Ising model on the layered tetragonal lattice, with J₁, J₂, W and h

The infinite layered tetragonal lattice consists of the integer points (x, y, z), with metric R² = 2x² + 2y² + 3z². Each site has a spin σ = ±1, and H = Σ J σᵢσⱼ + Σ W σᵢσⱼσₖ − Σ h σᵢ, counting each pair once, with couplings labelled by symmetry class. W acts on every image of the right triangle (0,0,0), (1,0,0), (0,0,1) (8 per site).

class | R² | example | pairs per site
1 | 2 | (0,0,0) to (1,0,0) | 2
2 | 3 | (0,0,0) to (0,0,1) | 1

Bound the ground-state energy per site, E₀, for (J₁, J₂, W, h) = (3, 1, 1, 8), (3, 1, 1, 5) and (10, −1, −1, 4).

With spatial averages M = ⟨σ⟩, C = ⟨σᵢσⱼ⟩ and T = ⟨σᵢσⱼσₖ⟩, the energy per site is E = 2J₁C₁ + J₂C₂ + 8WT − hM. An inequality that holds in every state of a small cluster can be averaged over all the cluster's symmetry images. That makes it a linear constraint on these moments in any configuration, periodic or not. Below, a, b, c, … are the values on a cluster's sites, in order, and brackets give the classes of their pairs. Each step adds a constraint that the last optimum violates, and minimizes E again. The steps were picked from a wider search, with the final certificate known.

For (3, 1, 1, 8), E = −8M + 6C₁ + C₂ + 8T. Term by term, E ≥ −23 at the moments (M, C₁, C₂, T) = (1, −1, −1, −1).
On the pair a (0,0,0), b (1,0,0) [in class 1], L₁ = ⟨(1−a)(1−b)⟩ = 1 − 2M + C₁ ≥ 0. It was −2 at the last optimum; now linear programming gives E ≥ −15 at (0, −1, −1, −1).
On the right triangle a (0,0,0), b (1,0,0), c (0,0,1) [ab in class 1; abc in T], ⟨(1−a)(1−b)(1+c) + (1+a)(1+b)(1+c)⟩ = 2 + 2M + 2C₁ + 2T, so L₂ = 1 + M + C₁ + T ≥ 0. It was −1; now E ≥ −41/3 at (1/3, −1/3, −1, −1).
On (0,0,0), (0,0,1) [in class 2], L₃ = ⟨(1−a)(1−b)⟩ = 1 − 2M + C₂ ≥ 0. It was −2/3; now E ≥ −13 at (1/3, −1/3, −1/3, −1).
On the rectangle a (0,0,0), b (1,0,0), c (0,0,1), d (1,0,1), add these lines, whose means follow the arrows:
  ab + cd → 2C₁
  abc + abd + acd + bcd → 4T
Over 2⁴ states the least sum is −2, so L₄ = 1 + C₁ + 2T ≥ 0. It was −4/3; now E ≥ −9 at (1, 1, 1, −1).
On the sites of L₂, ⟨(1−a)(1+b)(1−c) + (1+a)(1−b)(1−c)⟩ = 2 − 2M − 2C₁ + 2T, so L₅ = 1 − M − C₁ + T ≥ 0. It was −2; now E ≥ −8 at (1/2, 0, 0, −1/2).
The certificate is E + 8 = (11/4)L₁ + L₃ + (15/4)L₄ + (1/2)L₅, in which no term is negative. From above, a search of periodic cells suggests σ = −1 only where 2x + 2y + z ≡ 0 mod 4 (4-site cell). Per cell 4 of 8 and 2 of 4 pairs are antiparallel, which matches the optimum, so E₀ = −8.
Relative to the ordering energy (a uniformly random configuration’s energy minus this one’s), 8, the gap went 188%, 88%, 71%, 63%, 13%, 0, and dropping one constraint reopens it to 63% (L₁), 13% (L₃), 63% (L₄) or 13% (L₅). For general couplings the multipliers are (4J₁ − 6J₂ − 8W + 3h)/8 on L₁, J₂ on L₃, (4J₁ + 2J₂ + 24W − h)/8 on L₄ and (8W + h − 4J₁ − 2J₂)/4 on L₅. Varying J₂ alone, the proof holds for 0 ≤ J₂ ≤ 2. Above 2 the structure is beaten by σ = −1 only where x + y + z ≡ 0 mod 2 (2-site cell), with moments (0, −1, −1, 0).

For (3, 1, 1, 5), E = −5M + 6C₁ + C₂ + 8T. With L₁ to L₅, E ≥ −7 at (0, −1, −1, 0).
The certificate is E + 7 = 2L₁ + (1/2)L₃ + 4L₄ + (1/2)(1 + C₂). Take σ = −1 only where x + y + z ≡ 0 mod 2 (2-site cell). Per cell 4 of 4 and 2 of 2 pairs are antiparallel, which matches the optimum, so E₀ = −7.
Relative to the ordering energy, 7, dropping one constraint reopens the gap to 43% (L₁), 7.1% (L₃) or 71% (L₄). As T = −(1/2)L₁ + (1/2)L₃ + (1/2)L₄ − (1/2)(1 + C₂), any configuration within ε of E₀ has −ε ≤ T ≤ ε.

For (10, −1, −1, 4), E = −4M + 20C₁ − C₂ − 8T. With L₁ to L₅, E ≥ −29 at (0, −1, 1, 1).
On the sites of L₂, ⟨(1−a)(1−b)(1−c) + (1+a)(1+b)(1−c)⟩ = 2 − 2M + 2C₁ − 2T, so L₆ = 1 − M + C₁ − T ≥ 0. It was −1; now E ≥ −25 at (−1, −1, 1, 1).
On the sites of L₁, L₇ = ⟨(1+a)(1+b)⟩ = 1 + 2M + C₁ ≥ 0. It was −2; now E ≥ −21 at (0, −1, 1, 0).
The certificate is E + 21 = 8L₆ + 2L₇ + 10(1 + C₁) + (1 − C₂). Take σ = −1 only where x + y ≡ 0 mod 2 (2-site cell). Per cell 4 of 4 and 0 of 2 pairs are antiparallel, which matches the optimum, so E₀ = −21.
Relative to the ordering energy, 21, the gap went 38%, 19%, 0, and dropping one constraint reopens it to 38% (L₆) or 19% (L₇). The simpler choice of σ = +1 everywhere has moments (1, 1, 1, 1), so the certificate's nonzero terms are L₇ = 4 and 1 + C₁ = 2, and it lies 2·4 + 10·2 = 28 above the lower bound.

The searches whose results were kept took 1 s.